Counting the bound states of a sum of exponentials

A particle in three dimensions has H = −∇² + V with V = −12e^(−2r) − 2e^(−3r) (ħ²/2m = 1). How many levels E₀ < E₁ < … lie below the continuum among s states? Also enclose the highest of them.

Bounds are rounded outwards (lower ones down, upper ones up). Gaps and percentages come from the rounded numbers as printed.

All levels below are those among s states. On u = rψ, with u(0) = 0, H acts as −u″ + Vu. Put z = 1 − e^(−r) ∈ (0, 1), so that z′ = 1 − z and V = −14 + 30z − 18z² + 2z³. The continuum starts at 0, which is also the min–max value of any level that doesn't exist.

The Hulthén potential V₀ = −4/z has levels eₙ = −(4 + (n + 1)²)²/(2n + 2)² while (n + 1)² < 4, and a continuum from −4. Since
  z(V − V₀ − 4) = 4 − 18z + 30z² − 18z³ + 2z⁴ = (1 − z)[(z − 1/2)²(14 − 2z) + 1/2 + z/2] ≥ 0
min–max gives E₁ ≥ −4 + 4 = 0. So there is at most one level among s states.

Take u = (1 + 2z/3)φ with φ = z e^(−r), so that u′/φ = 1/z − 2/3 − 2z. Averaging over the normalized φ², ⟨zⁿ⁺¹⟩/⟨zⁿ⟩ = (n + 3)/(n + 5), so ⟨1/z²⟩ = 6, ⟨1/z⟩ = 2, ⟨z⟩ = 3/5, ⟨z²⟩ = 2/5, ⟨z³⟩ = 2/7, ⟨z⁴⟩ = 3/14 and ⟨z⁵⟩ = 1/6. Then
  norm = ⟨1 + 4z/3 + 4z²/9⟩ = 1 + 4/5 + 8/45 = 89/45
  kinetic = ⟨1/z² − 4/(3z) − 32/9 + 8z/3 + 4z²⟩ = 6 − 8/3 − 32/9 + 8/5 + 8/5 = 134/45
  potential = ⟨−14 + 34z/3 + 142z²/9 − 26z³/3 − 16z⁴/3 + 8z⁵/9⟩ = −14 + 34/5 + 284/45 − 52/21 − 8/7 + 4/27 = −824/189
and E₀ ≤ (134/45 − 824/189)/(89/45) = −1306/1869 < −0.698. That is below 0, so the count among s states is exactly one.

For real W(r), integrating ‖u′ + Wu‖² by parts gives H = A†A + U, with A = d/dr + W and U = V + W′ − W² (it is enough to treat u that vanish near r = 0). As A†A ≥ 0, E₀ ≥ inf U, and a number lies under U if the difference can be written with no negative term. With W = a/z + b, U = −(a² + a)/z² + (a − 2ab)/z − b² − 14 + 30z − 18z² + 2z³, and inf U is largest near a = −1.00 and b = 2.11. For W = 13/6 − 1/z,
  W′ = 1/z² − 1/z and W² = 1/z² − 13/(3z) + 169/36
  U = 10/(3z) − 673/36 + 30z − 18z² + 2z³
  z(U + 49/36) = 10/3 − 52z/3 + 30z² − 18z³ + 2z⁴ = (1 − z)[(z − 1/2)²(13 − 2z) + (z − 1/4)² + 1/48] ≥ 0
so E₀ ≥ −49/36 > −1.362.

So −1.362 ≤ E₀ ≤ −0.698, a gap of 94% of its binding energy. Numerically (uncertified) E₀ ≈ −0.7079. On the same scale the lower bound misses it by 92%, and the upper by 1.4%.